Order of two Bloch levels at A in a tetragonal lattice with space group P4̄m2

A particle in the infinite continuum has H = −∇² + V, with

V = −0.2 C₁ + 0.1 C₂ − 0.1 C₃
C₁ = cos z
C₂ = cos x + cos y
C₃ = cos x sin z − cos y sin z

The coordinates are the phases bᵢ·r of the cell's reciprocal basis, so ∇² = ∂x² + ∂y² + 0.25∂z², with energies in units of ħ²b₁²/2m. Reciprocal vectors G = (h, j, l) have integer entries, and |G|² = h² + j² + 0.25l².

At Bloch vector k = (1/2, 1/2, 1/2), sector A is even under (x, y, z) → (−x, y, z), and odd under (−y, −x, −z). Sector B is even under (−y, −x, −z), and odd under (−x, y, z). Bound their lowest levels, E_A and E_B, and Δ = E_B − E_A.

Bounds are rounded outwards (lower ones down, upper ones up). Percentages, and bounds on Δ for this V, come from the printed numbers.

Term by term V ≥ −(0.2×1 + 0.1×2 + 0.1×2) = −0.6, and subdividing the cell proves V ≥ v = −0.401.

Sector A has symmetrized waves of kinetic energy 0.5625, 1.0625, 2.0625, …, of which eight are needed.

function | kinetic energy t | mean square
f₁ = cos(x/2) cos(y/2) sin(z/2) | 0.5625 | 1/8
f₂ = cos(x/2) cos(y/2) sin(3z/2) | 1.0625 | 1/8
f₃ = cos(x/2) cos(y/2) sin(5z/2) | 2.0625 | 1/8
f₄ = cos(3x/2) cos(y/2) cos(z/2) − cos(x/2) cos(3y/2) cos(z/2) | 2.5625 | 1/4
f₅ = cos(3x/2) cos(y/2) sin(z/2) + cos(x/2) cos(3y/2) sin(z/2) | 2.5625 | 1/4
f₆ = cos(3x/2) cos(y/2) cos(3z/2) − cos(x/2) cos(3y/2) cos(3z/2) | 3.0625 | 1/4
f₇ = cos(3x/2) cos(y/2) sin(3z/2) + cos(x/2) cos(3y/2) sin(3z/2) | 3.0625 | 1/4
f₈ = cos(3x/2) cos(y/2) cos(5z/2) − cos(x/2) cos(3y/2) cos(5z/2) | 4.0625 | 1/4

C₁f₁ = −(1/2) f₁ + (1/2) f₂
C₂f₁ = f₁ + (1/2) f₅
C₃f₁ = (1/4) f₄ − (1/4) f₆
Vf₁ = 0.2 f₁ − 0.1 f₂ − 0.025 f₄ + 0.05 f₅ + 0.025 f₆
C₁f₂ = (1/2) f₁ + (1/2) f₃
C₂f₂ = f₂ + (1/2) f₇
C₃f₂ = (1/4) f₄ − (1/4) f₈
Vf₂ = −0.1 f₁ + 0.1 f₂ − 0.1 f₃ − 0.025 f₄ + 0.05 f₇ + 0.025 f₈

So f₁ has energy θ = 0.5625 + 0.2 = 0.7625, and squared couplings (after normalization) w₂ = 0.1² = 0.01, w₄ = 0.025²×2 = 0.00125, w₅ = 0.05²×2 = 0.005 and w₆ = 0.025²×2 = 0.00125. Orthogonal to f₁ and f₂, H ≥ t + v ≥ 2.0625 − 0.401 = 1.6615. So E = 0.732 is a lower bound if the Schur complement of H − E on f₁ and f₂ is nonnegative. Each other function lowers that by at most the product of its couplings over t + v − E, which leaves 1/8 × [[a, b], [b, c]], with
a = 0.0305 − 0.00625/1.4295 − 0.00125/1.9295 ≥ 0.0254
c = 0.4305 − 0.01/0.9295 − 0.00125/1.4295 − 0.005/1.9295 − 0.00125/2.9295 ≥ 0.4158
|b| = |−0.1 − 0.00125/1.4295| ≤ 0.1009
As a > 0 and ac ≥ b², E_A ≥ 0.732. From above, f₁ + u f₂ has energy (0.7625 − 0.2 u + 1.1625 u²)/(1 + u²), and u = 0.24 gives E_A ≤ 0.739.

Sector B starts at t = 0.5625, 1.0625, 2.0625, …, of which eight are needed.

function | t | mean square
g₁ = sin(x/2) sin(y/2) cos(z/2) | 0.5625 | 1/8
g₂ = sin(x/2) sin(y/2) cos(3z/2) | 1.0625 | 1/8
g₃ = sin(x/2) sin(y/2) cos(5z/2) | 2.0625 | 1/8
g₄ = sin(3x/2) sin(y/2) cos(z/2) + sin(x/2) sin(3y/2) cos(z/2) | 2.5625 | 1/4
g₅ = sin(3x/2) sin(y/2) sin(z/2) − sin(x/2) sin(3y/2) sin(z/2) | 2.5625 | 1/4
g₆ = sin(3x/2) sin(y/2) cos(3z/2) + sin(x/2) sin(3y/2) cos(3z/2) | 3.0625 | 1/4
g₇ = sin(3x/2) sin(y/2) sin(3z/2) − sin(x/2) sin(3y/2) sin(3z/2) | 3.0625 | 1/4
g₈ = sin(3x/2) sin(y/2) sin(5z/2) − sin(x/2) sin(3y/2) sin(5z/2) | 4.0625 | 1/4

C₁g₁ = (1/2) g₁ + (1/2) g₂
C₂g₁ = −g₁ + (1/2) g₄
C₃g₁ = (1/4) g₅ + (1/4) g₇
Vg₁ = −0.2 g₁ − 0.1 g₂ + 0.05 g₄ − 0.025 g₅ − 0.025 g₇
C₁g₂ = (1/2) g₁ + (1/2) g₃
C₂g₂ = −g₂ + (1/2) g₆
C₃g₂ = −(1/4) g₅ + (1/4) g₈
Vg₂ = −0.1 g₁ − 0.1 g₂ − 0.1 g₃ + 0.025 g₅ + 0.05 g₆ − 0.025 g₈

Here θ = 0.5625 − 0.2 = 0.3625, and w₂ = 0.1² = 0.01, w₄ = 0.05²×2 = 0.005, w₅ = 0.025²×2 = 0.00125 and w₇ = 0.025²×2 = 0.00125. Keeping g₁ and g₂, with E = 0.3423 below 2.0625 − 0.401:
a = 0.0202 − 0.00625/1.8192 − 0.00125/2.3192 ≥ 0.01622
c = 0.6202 − 0.01/1.3192 − 0.00125/1.8192 − 0.005/2.3192 − 0.00125/3.3192 ≥ 0.6094
|b| = |−0.1 + 0.00125/1.8192| ≤ 0.09932
As a > 0 and ac ≥ b², E_B ≥ 0.3423. From above, g₁ + u g₂ has energy (0.3625 − 0.2 u + 0.9625 u²)/(1 + u²), and u = 0.16 gives E_B ≤ 0.3463.

So far −0.3967 ≤ Δ ≤ −0.3857, which already puts B lower. Now let P project on a sector's n functions of least kinetic energy, listed above or not. Ritz's upper bound ignores the rest. Schur's lower bound keeps the couplings to them, but lowers V to −0.401 among them. Aronszajn's lowers W = V + 0.401 ≥ 0 to WP(PWP)⁻¹PW, and also bounds the second level, which Temple's inequality needs.

sector | n | Ritz (upper) | Schur | Aronszajn | Temple | (upper − best lower)/splitting | time
A | 1 | 0.77 | 0.59 | 0.61 | 0.47 | 41% | 4 ms
A | 3 | 0.7386 | 0.7331 | 0.7332 | 0.7199 | 1.4% | 4 ms
A | 7 | 0.734446 | 0.734407 | 0.734407 | 0.734170 | 0.010% | 4 ms
A | 16 | 0.7344150 | 0.7344119 | 0.7344119 | 0.7343770 | 0.00079% | 5 ms
B | 1 | 0.363 | 0.328 | 0.333 | 0.315 | 7.7% | 4 ms
B | 3 | 0.3462 | 0.3423 | 0.3424 | 0.3346 | 0.97% | 4 ms
B | 7 | 0.342862 | 0.342843 | 0.342843 | 0.342759 | 0.0049% | 5 ms
B | 16 | 0.3428469 | 0.3428452 | 0.3428452 | 0.3428312 | 0.00043% | 5 ms

Hence −0.3915698 ≤ Δ ≤ −0.3915650, and B is lower. Among all the levels at this k (uncertified), E_A is band 8 and E_B is band 1.

First-order perturbation theory gives Δ = −0.4. Second order gives 0.7625 − 0.01/0.5 − 0.00625/2 − 0.00125/2.5 ≈ 0.7389 for A, which is provably too high, by about 1.1% of |Δ|. For B it gives 0.3625 − 0.01/0.5 − 0.00625/2 − 0.00125/2.5 ≈ 0.3389, which is provably too low, by about 1.0% of |Δ|.

With λV in place of V, second order predicts Δ ≈ −0.4 λ.

λ | predicted | certified Δ
−1 | 0.400 | [0.391, 0.392]
0.25 | −0.100 | [−0.0999, −0.0998]
0.5 | −0.200 | [−0.199, −0.198]
1 | −0.400 | [−0.392, −0.391]
2 | −0.800 | [−0.743, −0.742]
4 | −1.60 | [−1.33, −1.32]